Bounds on BeLiHe⁷⁺ (line, R = 0.8 bohr) carried over from other molecules

Two electrons move in the continuum around fixed nuclei: Be, He and Li lie on a line in that order, with spacing R, where R = 0.8. In atomic units Ĥ = h₁ + h₂ + 1/r₁₂, with h = −∇²/2 − 4/r_Be − 2/r_He − 3/r_Li. Energies omit the nuclear repulsion, 6/0.8 + 8/0.8 + 12/1.6 = 25. The point group is C∞v, of whose rotations about the z axis only multiples of 45° are used to sort the states. How well do certified results for other charges and sizes bound the energy E of its lowest singlet and triplet, with no new integral?

Bounds are rounded outwards (lower ones down, upper ones up), with L/κ and its weighted sum rounded down and the cost of missing charge up. Percentages come from the printed numbers.

Let another molecule have the certified lower bound L, and fit on some of these centres when enlarged κ times. Scaling gives κT − ΣZ/r + 1/r₁₂ ≥ L/κ with its charges Z, where T is the kinetic energy. From a library of solved molecules of comparable charge and size, a linear program picks some, with weights w that use no more repulsion than Ĥ has (Σw ≤ 1), and leave a share t = 1 − Σwκ ≥ 0 of T. If charges totalling z are missing once w is rounded down, they and tT are bounded like a hydrogenic atom, which costs z²/t for singlets and 5z²/(8t) for triplets. Then E is at least Σ wL/κ less that cost. Each row names a molecule, its charges and the centres that it is put on, and κ is the first two centres' distance here over that in the molecule (rounded up if irrational).

singlets of diatomics | L | κ | Z at Be | Z at He | Z at Li | L/κ | w
Li₂⁴⁺ (3, 3) on Be, He | −13.512 | 0.8/1.25 = 0.64 | 3 | 3 | 0 | −21.113 | 11/24
Li₂⁴⁺ (3, 3) on He, Li | −13.512 | 0.8/1.25 = 0.64 | 0 | 3 | 3 | −21.113 | 1/6
N₂¹²⁺ (7, 7) on Be, He | −79.698 | 0.8/0.5 = 1.6 | 7 | 7 | 0 | −49.812 | 1/56
N₂¹²⁺ (7, 7) on Be, Li | −62.137 | 1.6/1 = 1.6 | 7 | 0 | 7 | −38.836 | 5/14
weighted sum |  | 1 | 4 | 2 | 3 | −27.9552 | 1

No charge is missing, so E ≥ −27.9552.

singlets of up to three centres | L | κ | Z at Be | Z at He | Z at Li | L/κ | w
LiHe₂⁵⁺ (3, 2, 2) on Be, He, Li | −14.212 | 0.8/1 = 0.8 | 3 | 2 | 2 | −17.765 | 0.587
BeHe₂⁶⁺ (4, 2, 2) on Be, He, Li | −19.918 | 0.8/1 = 0.8 | 4 | 2 | 2 | −24.898 | 0.025
Be₂Li⁹⁺ (4, 3, 4) on Be, He, Li | −29.642 | 0.8/0.8 = 1 | 4 | 3 | 4 | −29.642 | 0.2
NC¹¹⁺ (7, 6) on Be, Li | −56.939 | 1.6/1 = 1.6 | 7 | 0 | 6 | −35.587 | 0.162
ON¹³⁺ (8, 7) on Be, He | −99.721 | 0.8/0.4 = 2 | 8 | 7 | 0 | −49.861 | 0.025
weighted sum |  | 0.9988 | 3.995 | 1.999 | 2.996 | −23.9906 | 0.999

With z = 0.005 + 0.001 + 0.004 and t = 0.0012, E ≥ −23.9906 − 0.0834 = −24.0740. From above, the library's best singlet trial function for this shape, that of LiHe₂⁵⁺ (3, 2, 2) on Be, He, Li, with κ = 0.8, has T ≤ 6.703, 1/r₁₂ ≤ 1.259 and Σ1/r ≥ 4.329 at Be, 3.109 at He and 1.481 at Li, so E ≤ 6.703/0.8² + (1.259 − 4·4.329 − 2·3.109 − 3·1.481)/0.8 ≤ −22.924.

triplets of diatomics | L | κ | Z at Be | Z at He | Z at Li | L/κ | w
LiHe³⁺ (3, 2) on He, Be | −9.062 | 0.8/1.5 = 8/15 | 2 | 3 | 0 | −16.992 | 0.483
CB⁹⁺ (6, 5) on He, Be | −46.157 | 0.8/0.6 = 4/3 | 5 | 6 | 0 | −34.618 | 0.049
CB⁹⁺ (6, 5) on He, Li | −46.157 | 0.8/0.6 = 4/3 | 0 | 6 | 5 | −34.618 | 0.042
C₂¹⁰⁺ (6, 6) on Be, Li | −44.837 | 1.6/1.25 = 1.28 | 6 | 0 | 6 | −35.029 | 0.187
N₂¹²⁺ (7, 7) on Be, Li | −62.065 | 1.6/1 = 1.6 | 7 | 0 | 7 | −38.791 | 0.237
weighted sum |  | 18703/18750 | 3.992 | 1.995 | 2.991 | −27.1013 | 0.998

With z = 0.008 + 0.005 + 0.009 and t = 47/18750, E ≥ −27.1013 − 0.1207 = −27.2220.

triplets of up to three centres | L | κ | Z at Be | Z at He | Z at Li | L/κ | w
LiHe₂⁵⁺ (3, 2, 2) on Be, He, Li | −13.246 | 0.8/1 = 0.8 | 3 | 2 | 2 | −16.558 | 1/3
Be₂Li⁹⁺ (4, 3, 4) on Be, He, Li | −28.916 | 0.8/0.8 = 1 | 4 | 3 | 4 | −28.916 | 1/3
BLiH⁷⁺ (5, 1, 3) on Be, He, Li | −27.940 | 0.8/0.5 = 1.6 | 5 | 1 | 3 | −17.463 | 1/9
BLiH⁷⁺ (5, 1, 3) on Be, He, Li | −24.132 | 0.8/0.8 = 1 | 5 | 1 | 3 | −24.132 | 2/9
weighted sum |  | 1 | 4 | 2 | 3 | −22.4610 | 1

No charge is missing, so E ≥ −22.4610. From above, the library's best triplet trial function for this shape, that of LiHe₂⁵⁺ (3, 2, 2) on Be, He, Li, with κ = 0.8, has T ≤ 7.548, 1/r₁₂ ≤ 0.737 and Σ1/r ≥ 3.768 at Be, 2.974 at He and 2.138 at Li, so E ≤ 7.548/0.8² + (0.737 − 4·3.768 − 2·2.974 − 3·2.138)/0.8 ≤ −21.577.

Solving this system directly shows the losses. In brackets is each bound's distance from the direct upper bound, relative to the ionization energy (the ion's ground energy, from a separate trial function, less this level's upper bound: −12.628 + 23.195 = 10.567 for ¹Σ⁺, −12.628 + 21.858 = 9.230 for ³Σ⁺):

spin | direct enclosure | direct, without electron repulsion | carried lower bounds | carried upper bound
singlet | [−23.195638, −23.195393] | −25.260 (20%) | −27.9552 (45%), −24.0740 (8.3%) | −22.924 (2.6%)
triplet | [−21.858511, −21.858369] | −22.688 (9.0%) | −27.2220 (58%), −22.4610 (6.5%) | −21.577 (3.0%)

The carried bounds alone put the triplet at least 0.4630 above the singlet.